Is there a complete gap above band 1 of a hexagonal lattice with space group P6mm?

An atom in the infinite continuum has H = −∇² + V with

V = −0.6 cos z − 0.2 [cos x + cos y + cos(x − y)] sin z.

The coordinates are the phases bᵢ·r of the cell's reciprocal basis, so ∇² = ∂x² + ∂x∂y + ∂y² + 0.5∂z², with energies in units of ħ²b₁²/2m. Reciprocal vectors G = (h, j, l) have integer entries, and |G|² = h² + hj + j² + 0.5l². Bound Δ = min E₂(k) − max E₁(k), over the whole Brillouin zone of the primitive cell.

Bounds are rounded outwards (lower ones down, upper ones up), and squared distances are rounded up. Percentages and bounds on Δ come from the printed numbers, unless marked “before rounding” or “by slope”.

Term by term V ≥ −(0.6×1 + 0.2×3) = −1.2, and subdividing the cell proves V ≥ v = −0.849.

Symmetry and time reversal leave 1/24 of the zone, a polyhedron with corners Γ = (0, 0, 0), A = (0, 0, 1/2), M = (1/2, 0, 0), K = (1/3, 1/3, 0), L = (1/2, 0, 1/2) and H = (1/3, 1/3, 1/2), where |k|² ≤ 11/24. Plane waves up to a cutoff give upper bounds. On the rest H(k) ≥ d(G) = (|G| − |k|max)² − 0.849. If every d exceeds 0.5, subtracting Σ V|G⟩⟨G|V/(d − 0.5) over them (Schur) gives a lower matrix, whose levels below 0.5 are lower bounds at every k. Where a coarse search puts the edges, the two matrices give:

G² up to | waves | least d | E₁ at H | E₂ at M
2 | 23 | (√3 − 0.677)² − 0.849 ≈ 0.3 | ≤ 0.0735, no lower bound | ≤ −0.0024, no lower bound
4.5 | 73 | (√5 − 0.677)² − 0.849 ≈ 1.6 | [0.0524, 0.0580] | [−0.0141, −0.0125]
7.5 | 157 | (√8 − 0.677)² − 0.849 ≈ 3.8 | [0.055801, 0.055841] | [−0.0130557, −0.0130485]

With 157 waves, the symmetry points and corners show that Δ ≤ −0.013 − 0.0558 = −0.0688:

k | levels for V = 0 | E₁ | E₂
Γ | 0, 1/2 (×2) | [−0.2665, −0.2664] | [0.3667, 0.3668]
A | 1/8 (×2) | [−0.2558, −0.2557] | [0.2620, 0.2621]
M | 1/4 (×2) | [−0.0266, −0.0265] | [−0.0131, −0.0130]
K | 1/3 (×3) | [0.0463, 0.0465] | [0.0700, 0.0701]
L | 3/8 (×4) | [−0.0164, −0.0163] | [−0.0028, −0.0027]
H | 11/24 (×6) | [0.0558, 0.0559] | [0.0803, 0.0804]

In between, use that H(k) − |k|² is affine in k. Cut the domain into eight cells and freeze the lowest state of each centre. Its energy is at least E₁ and convex in k, so the corners prove E₁ ≤ 0.0911:

corners (worst 6 cells) | top Ritz value there
(1/6, 1/6, 1/4), (5/12, 1/6, 1/4), (1/3, 1/3, 1/4), H | −0.1737, 0.0070, 0.0678, 0.0911
Γ, A, L, H | −0.1953, −0.2455, 0.0013, 0.0841
(1/6, 1/6, 1/4), (5/12, 1/6, 1/4), L, H | −0.1680, 0.0135, −0.0004, 0.0811
(1/6, 1/6, 1/4), (5/12, 1/6, 1/4), K, (1/3, 1/3, 1/4) | −0.1742, 0.0068, 0.0760, 0.0677
(1/6, 1/6, 1/4), M, K, (5/12, 1/6, 1/4) | −0.1700, −0.0135, 0.0681, 0.0120
Γ, M, K, (1/6, 1/6, 1/4) | −0.2631, −0.0174, 0.0651, −0.1637

For E₂, cut the domain afresh, and in each cell add to the lower matrix a large multiple of the projector on the centre's lowest state. That has rank one, so the least eigenvalue μ is still at most E₂. For any point c, μ − |k − c|² is concave in k, so its least value at the corners bounds the whole cell. With rounded entries this gives E₂ ≥ −0.0383:

corners (worst 6 cells) | μ there | c | squared distance to c | least difference
Γ, M, K, H | 0.3611, −0.0195, 0.0550, 0.0647 | (0.45, 0.1, 0.15) | 0.2688, 0.0188, 0.0521, 0.1021 | −0.0383
(1/4, 0, 1/4), M, (1/2, 0, 1/4), (1/6, 1/6, 1/4) | 0.2706, −0.0195, −0.0145, 0.2736 | (0.5, 0, 0.1) | 0.0738, 0.0050, 0.0113, 0.0946 | −0.0258
(1/6, 1/6, 1/4), M, (1/2, 0, 1/4), (5/12, 1/6, 1/4) | 0.2731, −0.0191, −0.0141, 0.0063 | (0.5, 0, 0.11) | 0.0932, 0.0061, 0.0098, 0.0307 | −0.0252
(1/4, 0, 1/4), (1/2, 0, 1/4), L, (1/6, 1/6, 1/4) | 0.2706, −0.0145, −0.0093, 0.2735 | (0.5, 0, 0.35) | 0.0675, 0.0050, 0.0113, 0.0884 | −0.0206
(1/6, 1/6, 1/4), (1/2, 0, 1/4), L, (5/12, 1/6, 1/4) | 0.2730, −0.0141, −0.0089, 0.0063 | (0.5, 0, 0.35) | 0.0884, 0.0050, 0.0113, 0.0259 | −0.0202
Γ, M, (1/4, 0, 1/4), (1/6, 1/6, 1/4) | 0.3612, −0.0197, 0.2697, 0.2725 | M | 0.2500, 0, 0.0938, 0.1146 | −0.0197

Conversely, E₁ ≥ 0.055801 at H and E₂ ≤ −0.0130485 at M, so Δ ≤ −0.0688495. The slack is the distance to that, as a share of its size. Now bisect the worst cell repeatedly, each half keeping its parent's bound if that is better. Here the corner values and distances aren't rounded. For comparison, the last column uses only that √(E + 0.849) has slope at most 1 in k, with at least as many cells.

cells | max E₁ ≤ | min E₂ ≥ | Δ ≥ | slack | time | Δ ≥, by slope
3 + 3 | 0.1428 | −0.0461 | −0.1889 | 174% | 0.2 s | −1.3075
8 + 8 | 0.0911 | −0.0380 | −0.1291 | 88% | 0.6 s | −0.8735
40 + 40 | 0.0700 | −0.0193 | −0.0893 | 30% | 3.4 s | −0.4730
200 + 200 | 0.0618 | −0.0158 | −0.0776 | 13% | 18 s | −0.2461
800 + 800 | 0.0560 | −0.0139 | −0.0699 | 1.5% | 76 s | −0.1403

So −0.0699 ≤ Δ ≤ −0.0688495, and the bands overlap. Before rounding, the cutoff's uncertainty in the two levels behind the upper bound makes up 4.4% of this interval. The cells that could still hold the edges are too spread out to locate them.

The same proof at other depths gives:

V scaled by | max E₁ | min E₂ | Δ
0.5 | [0.2747, 0.2771] | [0.1661, 0.1674] | [−0.1110, −0.1073]
1 | [0.055801, 0.0560] | [−0.0139, −0.0130485] | [−0.0699, −0.0688495]
1.5 | [−0.1860, −0.1767] | [−0.2360, −0.2298] | [−0.0593, −0.0438]
2 | [−0.4431, −0.4336] | [−0.4721, −0.4637] | [−0.0385, −0.0206]